A particle on a graph of seven sites and ten bonds with four leads

A particle hops with amplitude −1 along the bonds 1–2, 1–3, 2–3, 3–4, 3–5, 4–5, 4–6, 5–6, 5–7, 6–7, and along semi-infinite chains: one at site 1, one at site 2, one at site 3 and one at site 7. The graph's sites have energies ε, and the chains' sites 0. Is the bottom of the spectrum, E₀, a bound state below the band edge −2?
  (a) ε = (0, 1, 0, 0, 0, 0, 1)
  (b) ε = (0, −1, −1, 0, −1, 0, 0)
  (c) ε = (0, 0, 2, 3, 1, 3, 1)
  (d) ε = (0, 0, 0, 0, 0, 0, 0)

Bounds are rounded outwards (lower ones down, upper ones up). Percentages come from the rounded numbers as printed.

(a) No hopping is positive, so for any positive ψ, H minus the ratios Hψ/ψ is a sum of squares. The least ratio is therefore a lower bound, even if ψ is not normalizable. Let ψ change by a factor x with each step out along a chain, where the ratio is then −x − 1/x. With x = 3/8 and ψ = (15, 12, 29, 25, 28, 21, 13), Hψ on the graph is
  −12 − 29 − 45/8 = −373/8, 12 − 15 − 29 − 9/2 = −73/2, −15 − 12 − 25 − 28 − 87/8 = −727/8, −29 − 28 − 21 = −78, −29 − 25 − 21 − 13 = −88, −25 − 28 − 13 = −66, 13 − 28 − 21 − 39/8 = −327/8
The least ratio is −327/104 there and −73/24 outside, so E₀ ≥ −327/104 ≥ −3.1443.

For an upper bound, take x = 1/3 and ψ = (4, 3, 8, 7, 8, 6, 4). A chain at site i has the amplitudes ψᵢx, ψᵢx², …, which add ψᵢ²x²/(1 − x²) to the squared norm and −2ψᵢ²x/(1 − x²) to the energy. Over the chains Σψᵢ² = 105, so ⟨H⟩ = [−2(12 + 32 + 24 + 56 + 64 + 56 + 42 + 48 + 32 + 24) + 9 + 16 − 105·(3/4)]/[254 + 105·(1/8)] = −6670/2137 ≤ −3.1211. As that is below −2, the particle binds.

Hence −3.1443 ≤ E₀ ≤ −3.1211, a gap of 2.1% of the trial state's binding energy (3.1211 − 2 = 1.1211). Numerically (uncertified) E₀ ≈ −3.1240, so the lower bound has 88% of the slack.

(b) With x = 2/7 and ψ = (11, 14, 25, 16, 23, 13, 11), Hψ is
  −14 − 25 − 22/7 = −295/7, −14 − 11 − 25 − 4 = −54, −25 − 11 − 14 − 16 − 23 − 50/7 = −673/7, −25 − 23 − 13 = −61, −23 − 25 − 16 − 13 − 11 = −88, −16 − 23 − 11 = −50, −23 − 13 − 22/7 = −274/7
The least ratio is −27/7 there and −53/14 outside, so E₀ ≥ −27/7 ≥ −3.8572.

For an upper bound, take x = 2/7 and ψ = (4, 5, 8, 5, 7, 4, 3). Over the chains Σψᵢ² = 114, so ⟨H⟩ = [−2(20 + 32 + 40 + 40 + 56 + 35 + 20 + 28 + 21 + 12) − 25 − 64 − 49 − 114·(28/45)]/[204 + 114·(4/45)] = −557/146 ≤ −3.8150. As that is below −2, the particle binds.

Hence −3.8572 ≤ E₀ ≤ −3.8150, a gap of 2.3% of the trial state's binding energy (3.815 − 2 = 1.815). Numerically E₀ ≈ −3.8194, so the lower bound has 90% of the slack.

(c) With x = 7/12 and ψ = (15, 15, 11, 4, 7, 3, 4), Hψ is
  −15 − 11 − 35/4 = −139/4, −15 − 11 − 35/4 = −139/4, 22 − 15 − 15 − 4 − 7 − 77/12 = −305/12, 12 − 11 − 7 − 3 = −9, 7 − 11 − 4 − 3 − 4 = −15, 9 − 4 − 7 − 4 = −6, 4 − 7 − 3 − 7/3 = −25/3
The least ratio is −139/60 there and −193/84 outside, so E₀ ≥ −139/60 ≥ −2.3167.

For an upper bound, take x = 3/5 and ψ = (7, 7, 5, 2, 3, 1, 1). Over the chains Σψᵢ² = 124, so ⟨H⟩ = [−2(49 + 35 + 35 + 10 + 15 + 6 + 2 + 3 + 3 + 1) + 50 + 12 + 9 + 3 + 1 − 124·(15/8)]/[138 + 124·(9/16)] = −634/277 ≤ −2.2888. As that is below −2, the particle binds.

Hence −2.3167 ≤ E₀ ≤ −2.2888, a gap of 9.7% of the trial state's binding energy (2.2888 − 2 = 0.2888). Numerically E₀ ≈ −2.2956, so the lower bound has 76% of the slack.

(d) With x = 4/11 and ψ = (11, 11, 21, 18, 21, 16, 13), Hψ is
  −11 − 21 − 4 = −36, −11 − 21 − 4 = −36, −11 − 11 − 18 − 21 − 84/11 = −755/11, −21 − 21 − 16 = −58, −21 − 18 − 16 − 13 = −68, −18 − 21 − 13 = −52, −21 − 16 − 52/11 = −459/11
The least ratio is −36/11 there and −137/44 outside, so E₀ ≥ −36/11 ≥ −3.2728.

For an upper bound, take x = 1/3 and ψ = (4, 4, 8, 7, 8, 6, 5). Over the chains Σψᵢ² = 121, so ⟨H⟩ = [−2(16 + 32 + 32 + 56 + 64 + 56 + 42 + 48 + 40 + 30) − 121·(3/4)]/[270 + 121·(1/8)] = −7382/2281 ≤ −3.2362. As that is below −2, the particle binds.

Hence −3.2728 ≤ E₀ ≤ −3.2362, a gap of 3.0% of the trial state's binding energy (3.2362 − 2 = 1.2362). Numerically E₀ ≈ −3.2380, so the lower bound has 95% of the slack.